Order of two Bloch levels at Γ in a face-centred cubic lattice with space group F4̄3m

A particle in the infinite continuum has H = −∇² + V, with

V = 1.5 C₁ − 0.4 C₂ − 0.4 C₃
C₁ = cos x cos y cos z
C₂ = cos 2x + cos 2y + cos 2z
C₃ = sin 3x sin y sin z + cyclic

Lengths are in units of a/2π and energies of (2πħ/a)²/2m, for a cube of side a. Reciprocal vectors G = (h, j, l) have integer entries that are all even or all odd, and |G|² = h² + j² + l².

At Bloch vector k = (0, 0, 0), sector A is even under (x, y, z) → (y, x, z) and (−z, −x, y). Sector B is odd under (y, x, z) and (y, −x, −z). Bound their lowest levels, E_A and E_B, and Δ = E_B − E_A. “+ cyclic” adds the two images, under x → y → z → x, of all the terms before it in its sum.

Bounds are rounded outwards (lower ones down, upper ones up). Percentages and bounds on Δ come from the printed numbers.

Term by term V ≥ −(1.5×1 + 0.4×3 + 0.4×3) = −3.9, and subdividing the cell proves V ≥ v = −2.71.

Sector A has symmetrized waves of kinetic energy 0, 3, 3, …, of which nine are needed.

function | kinetic energy t | mean square
f₁ = 1 | 0 | 1
f₂ = cos x cos y cos z | 3 | 1/8
f₃ = cos 2x + cos 2y + cos 2z | 4 | 3/2
f₄ = cos(2x + 2y) + cos(2x − 2y) + cyclic | 8 | 3
f₅ = cos 3x cos y cos z + cyclic | 11 | 3/8
f₆ = sin 3x sin y sin z + cyclic | 11 | 3/8
f₇ = cos 2x cos 2y cos 2z | 12 | 1/8
f₈ = sin 2x sin 2y sin 2z | 12 | 1/8
f₉ = sin 4x sin 2y sin 2z + cyclic | 24 | 3/8

C₁f₁ = f₂
C₂f₁ = f₃
C₃f₁ = f₆
Vf₁ = 1.5 f₂ − 0.4 f₃ − 0.4 f₆
C₁f₂ = (1/8) f₁ + (1/8) f₃ + (1/16) f₄ + (1/8) f₇
C₂f₂ = (3/2) f₂ + (1/2) f₅
C₃f₂ = (3/8) f₈ + (1/8) f₉
Vf₂ = 0.1875 f₁ − 0.6 f₂ + 0.1875 f₃ + 0.09375 f₄ − 0.2 f₅ + 0.1875 f₇ − 0.15 f₈ − 0.05 f₉

So f₁ has energy θ = 0, and squared couplings (after normalization) w₂ = 1.5²/8 = 0.28125, w₃ = 0.4²×(3/2) = 0.24 and w₆ = 0.4²×(3/8) = 0.06. Orthogonal to f₁ and f₂, H ≥ t + v ≥ 3 − 2.71 = 0.29. So E = −0.365 is a lower bound if the Schur complement of H − E on f₁ and f₂ is nonnegative. Each other function lowers that by at most the product of its couplings over t + v − E, which leaves [[a, b], [b, c]], with
a = 0.365 − 0.24/1.655 − 0.06/8.655 ≥ 0.213
c = 0.345625 − (27/512)/1.655 − (27/1024)/5.655 − 0.015/8.655 − (369/51200)/9.655 − 0.0009375/21.655 ≥ 0.3065
|b| = |0.1875 + 0.1125/1.655| ≤ 0.2555
As a > 0 and ac ≥ b², E_A ≥ −0.365. From above, f₁ + u f₂ has energy (0.375 u + 0.3 u²)/(1 + 0.125 u²), and u = −0.6 gives E_A ≤ −0.111.

Sector B starts at t = 4, 8, 11, …, of which 15 are needed.

function | t | mean square
g₁ = cos 2x − cos 2y | 4 | 1
g₂ = cos 2x cos 2z − cos 2y cos 2z | 8 | 1/2
g₃ = cos 3x cos y cos z − cos x cos 3y cos z | 11 | 1/4
g₄ = sin 3x sin y sin z − sin x sin 3y sin z | 11 | 1/4
g₅ = cos 4x − cos 4y | 16 | 1
g₆ = cos 3x cos y cos 3z − cos x cos 3y cos 3z | 19 | 1/4
g₇ = sin 3x sin y sin 3z − sin x sin 3y sin 3z | 19 | 1/4
g₈ = cos 4x cos 2y − cos 2x cos 4y | 20 | 1/2
g₉ = cos 4x cos 2z − cos 4y cos 2z | 20 | 1/2
g₁₀ = cos 4x cos 2y cos 2z − cos 2x cos 4y cos 2z | 24 | 1/4
g₁₁ = sin 4x sin 2y sin 2z − sin 2x sin 4y sin 2z | 24 | 1/4
g₁₂ = cos 5x cos y cos z − cos x cos 5y cos z | 27 | 1/4
g₁₃ = sin 5x sin y sin z − sin x sin 5y sin z | 27 | 1/4
g₁₄ = sin 4x sin 2y sin 4z − sin 2x sin 4y sin 4z | 36 | 1/4
g₁₅ = sin 6x sin 2y sin 2z − sin 2x sin 6y sin 2z | 44 | 1/4

C₁g₁ = (1/2) g₃
C₂g₁ = g₂ + (1/2) g₅
C₃g₁ = (1/2) g₄ + (1/2) g₇ + (1/2) g₁₃
Vg₁ = −0.4 g₂ + 0.75 g₃ − 0.2 g₄ − 0.2 g₅ − 0.2 g₇ − 0.2 g₁₃
C₁g₃ = (1/8) g₁ + (1/8) g₂ + (1/8) g₅ + (1/8) g₈ + (1/8) g₉ + (1/8) g₁₀
C₂g₃ = g₃ + (1/2) g₆ + (1/2) g₁₂
C₃g₃ = (3/8) g₁₁ + (1/8) g₁₄ + (1/8) g₁₅
Vg₃ = 0.1875 g₁ + 0.1875 g₂ − 0.4 g₃ + 0.1875 g₅ − 0.2 g₆ + 0.1875 g₈ + 0.1875 g₉ + 0.1875 g₁₀ − 0.15 g₁₁ − 0.2 g₁₂ − 0.05 g₁₄ − 0.05 g₁₅

Here θ = 4, and w₂ = 0.4²/2 = 0.08, w₃ = 0.75²/4 = 0.140625, w₄ = 0.2²/4 = 0.01, w₅ = 0.2² = 0.04, w₇ = 0.2²/4 = 0.01 and w₁₃ = 0.2²/4 = 0.01. Keeping g₁ and g₃, with E = 3.9054 below 8 − 2.71:
a = 0.0946 − 0.08/1.3846 − 0.01/4.3846 − 0.04/9.3846 − 0.01/12.3846 − 0.01/20.3846 ≥ 0.02898
c = 1.67365 − (9/512)/1.3846 − (9/256)/9.3846 − 0.01/12.3846 − (9/256)/13.3846 − (369/25600)/17.3846 − 0.01/20.3846 − 0.000625/29.3846 − 0.000625/37.3846 ≥ 1.65241
|b| = |0.1875 + 0.0375/1.3846 + 0.0375/9.3846| ≤ 0.21858
As a > 0 and ac ≥ b², E_B ≥ 3.9054. From above, g₁ + u g₃ has energy (4 + 0.375 u + 2.65 u²)/(1 + 0.25 u²), and u = −0.11 gives E_B ≤ 3.9788.

So far 4.0164 ≤ Δ ≤ 4.3438, which already puts A lower. Now let P project on a sector's n functions of least kinetic energy, listed above or not. Ritz's upper bound ignores the rest. Schur's lower bound keeps the couplings to them, but lowers V to −2.71 among them. Aronszajn's lowers W = V + 2.71 ≥ 0 to WP(PWP)⁻¹PW, and also bounds the second level, which Temple's inequality needs.

sector | n | Ritz (upper) | Schur | Aronszajn | Temple | (upper − best lower)/splitting | time
A | 1 | 0.00 | −0.50 | −0.45 | −2.01 | 11% | 5 ms
A | 3 | −0.11 | −0.37 | −0.32 | −0.39 | 5.0% | 5 ms
A | 7 | −0.21442 | −0.21520 | −0.21517 | −0.21795 | 0.018% | 6 ms
A | 19 | −0.21504957 | −0.21505058 | −0.21505057 | −0.21506285 | 2.4×10⁻⁵% | 6 ms
B | 1 | 4.000 | 3.902 | 3.905 | 3.788 | 2.3% | 3 ms
B | 4 | 3.9556 | 3.9486 | 3.9487 | 3.9374 | 0.17% | 4 ms
B | 10 | 3.95052 | 3.95000 | 3.95001 | 3.94795 | 0.012% | 5 ms
B | 24 | 3.95007476 | 3.95007407 | 3.95007407 | 3.95006812 | 1.7×10⁻⁵% | 6 ms

Hence 4.16512364 ≤ Δ ≤ 4.16512533, and A is lower. Among all the levels at this k (uncertified), E_A is band 1 and E_B is shared by bands 10 and 11.

First-order perturbation theory gives Δ = 4. Second order gives 0 − 0.28125/3 − 0.24/4 − 0.06/11 ≈ −0.15920 for A, which is provably too high, by about 1.3% of |Δ|. For B it gives 4 − 0.08/4 − 0.150625/7 − 0.04/12 − 0.01/15 − 0.01/23 ≈ 3.95405, which is provably too high, by about 0.095% of |Δ|.

Against E_A ≈ −0.215050, at n = 7 the Ritz value, −0.214427, is 0.000623 too high and the Schur bound, −0.215191, is 0.000141 too low. The omitted part of the state has mean kinetic energy 14 and mean potential −0.3 (uncertified), where the bound assumes −2.71. Giving every omitted function the least of their kinetic energies, 12, makes the Schur bound −0.215348, which multiplies its error by 2.1. Using the floor −3.9 instead makes the Schur bound −0.215288, which multiplies its error by 1.7.